Is there a complete gap above band 1 of a hexagonal lattice with plane group p31m?

An atom in the infinite continuum has H = −∇² + V with

V = 3 [cos 2x + cos 2y + cos(2x − 2y)] − 1.5 [sin(3x − 2y) + sin(3x − y) − sin(2x − 3y) − sin(2x + y) − sin(x − 3y) − sin(x + 2y)].

The coordinates are the phases bᵢ·r of the cell's reciprocal basis, so ∇² = ∂x² + ∂x∂y + ∂y², with energies in units of ħ²b₁²/2m. Reciprocal vectors G = (h, j) have integer entries, and |G|² = h² + hj + j². Bound Δ = min E₂(k) − max E₁(k), over the whole Brillouin zone of the primitive cell.

Bounds are rounded outwards (lower ones down, upper ones up), and squared distances are rounded up. Percentages and bounds on Δ come from the printed numbers, unless marked “before rounding” or “by slope”.

Term by term V ≥ −(3×3 + 1.5×6) = −18, and subdividing the cell proves V ≥ v = −9.34. Treated as separate oscillators (uncertified), the wells give no gap above band 1, to the digits shown.

well at (in units of π) | per primitive cell | V | curvatures κ | quanta √(2κ) | lowest level
(0.47, 0.47) | 3 | −9.33 | 15.8, 40.9 | 5.62, 9.04 | −2.00
(2/3, 4/3) | 2 | −4.50 | 9.00, 9.00 | 4.24, 4.24 | −0.26

Symmetry and time reversal leave 1/12 of the zone, a triangle with corners Γ = (0, 0), M = (1/2, 0) and K = (1/3, 1/3), where |k|² ≤ 1/3. Plane waves up to a cutoff give upper bounds. On the rest H(k) ≥ d(G) = (|G| − |k|max)² − 9.34. If every d exceeds −2.9, subtracting Σ V|G⟩⟨G|V/(d + 2.9) over them (Schur) gives a lower matrix, whose levels below −2.9 are lower bounds at every k. Where a coarse search puts the edges, the two matrices give:

G² up to | waves | least d | E₁ at K | E₂ at M
3 | 13 | (√4 − 0.577)² − 9.34 ≈ −7.3 | ≤ −1.3499, no lower bound | ≤ −1.3089, no lower bound
4 | 19 | (√7 − 0.577)² − 9.34 ≈ −5.1 | ≤ −1.6958, no lower bound | ≤ −1.6920, no lower bound
13 | 55 | (√16 − 0.577)² − 9.34 ≈ 2.4 | [−3.5613, −2.9111] | [−3.3012, −2.8612]
27 | 97 | (√28 − 0.577)² − 9.34 ≈ 12.9 | [−3.0962, −3.0544] | [−3.0472, −3.0029]
49 | 187 | (√52 − 0.577)² − 9.34 ≈ 34.7 | [−3.07806, −3.07746] | [−3.02922, −3.02884]
81 | 301 | (√84 − 0.577)² − 9.34 ≈ 64.4 | [−3.0779237, −3.0779205] | [−3.0291252, −3.0291226]

With 301 waves, the symmetry points and corners show that Δ ≤ −3.0291 + 3.078 = 0.0489:

k | levels for V = 0 | E₁ | E₂
Γ | 0, 1 (×6) | [−3.0951, −3.0950] | [−3.0170, −3.0169]
M | 1/4 (×2) | [−3.0800, −3.0799] | [−3.0292, −3.0291]
K | 1/3 (×3) | [−3.0780, −3.0779] | [−3.0258, −3.0257]

In between, use that H(k) − |k|² is affine in k. Cut the domain into six cells and freeze the lowest state of each centre. Its energy is at least E₁ and convex in k, so the corners prove E₁ ≤ −3.0483, as the worst cell keeps the better bound that the same test gave on a larger cell, from which it was cut:

corners | top Ritz value there | bound kept from a larger cell
Γ, (1/4, 0), (1/6, 1/6) | −3.0680, −3.0797, −3.0713 | –
(1/6, 1/6), (1/3, 1/12), K | −3.0692, −3.0733, −3.0448 | −3.0483 on (1/6, 1/6), M, K
(1/4, 0), (1/3, 1/12), (1/6, 1/6) | −3.0817, −3.0751, −3.0799 | –
(1/4, 0), M, (1/3, 1/12) | −3.0712, −3.0616, −3.0801 | –
(1/3, 1/12), (5/12, 1/6), K | −3.0650, −3.0764, −3.0609 | –
(1/3, 1/12), M, (5/12, 1/6) | −3.0743, −3.0729, −3.0719 | –

For E₂, cut the domain afresh, and in each cell add to the lower matrix a large multiple of the projector on the centre's lowest state. That has rank one, so the least eigenvalue μ is still at most E₂. For any point c, μ − |k − c|² is concave in k, so its least value at the corners bounds the whole cell. With rounded entries this gives E₂ ≥ −3.0488:

corners | μ there | c | squared distance to c | least difference
Γ, (1/4, 0), (1/6, 1/6) | −3.0182, −3.0227, −3.0241 | (0.09, 0.09) | 0.0243, 0.0193, 0.0177 | −3.0425
(1/6, 1/6), (1/3, 1/12), K | −3.0251, −3.0268, −3.0303 | (0.26, 0.25) | 0.0235, 0.0210, 0.0185 | −3.0488
(1/4, 0), (1/3, 1/12), (1/6, 1/6) | −3.0224, −3.0276, −3.0231 | (0.27, 0.09) | 0.0103, 0.0037, 0.0087 | −3.0327
(1/4, 0), M, (1/3, 1/12) | −3.0242, −3.0321, −3.0268 | (0.39, 0) | 0.0196, 0.0121, 0.0055 | −3.0442
(1/3, 1/12), (5/12, 1/6), K | −3.0285, −3.0286, −3.0278 | (0.33, 0.21) | 0.0157, 0.0057, 0.0157 | −3.0442
(1/3, 1/12), M, (5/12, 1/6) | −3.0281, −3.0296, −3.0286 | (0.42, 0.08) | 0.0073, 0.0064, 0.0073 | −3.0360

Conversely, E₁ ≥ −3.0779237 at K and E₂ ≤ −3.0291226 at M, so Δ ≤ 0.0488011. The slack is the distance to that, as a share of its size. Now bisect the worst cell repeatedly, each half keeping its parent's bound if that is better. Here the corner values and distances aren't rounded. For comparison, the last column uses only that √(E + 9.34) has slope at most 1 in k, with at least as many cells.

cells | max E₁ ≤ | min E₂ ≥ | Δ ≥ | slack | time | Δ ≥, by slope
1 + 1 | −2.9788 | −3.1128 | −0.1340 | 375% | 0.2 s | −3.4210
6 + 6 | −3.0483 | −3.0486 | −0.0003 | 101% | 1.4 s | −1.6188
24 + 24 | −3.0747 | −3.0321 | 0.0426 | 13% | 5.5 s | −0.7783
100 + 100 | −3.077877 | −3.029144 | 0.048733 | 0.14% | 23 s | −0.3613
400 + 400 | −3.0779205 | −3.0291252 | 0.0487953 | 0.012% | 91 s | −0.1503

So 0.0487953 ≤ Δ ≤ 0.0488011, and the gap is complete. Before rounding, the cutoff's uncertainty in the two levels behind the upper bound makes up nearly all of this interval. Discarding the cells whose bounds rule them out puts the maximum within 0.013 of K and the minimum within 0.019 of M, up to symmetry, so the gap is indirect.

The same proof at other depths gives:

V scaled by | max E₁ | min E₂ | Δ
0.25 | [0.0322, 0.0324] | [0.0021, 0.0022] | [−0.0303, −0.0300]
0.5 | [−0.7252, −0.7251] | [−0.6629, −0.6628] | [0.0622, 0.0624]
0.75 | [−1.7955, −1.7954] | [−1.7218, −1.7216] | [0.0736, 0.0739]
1 | [−3.0779237, −3.0779205] | [−3.0291252, −3.0291226] | [0.0487953, 0.0488011]

The gap opens between 0.25 and 0.5 times this depth.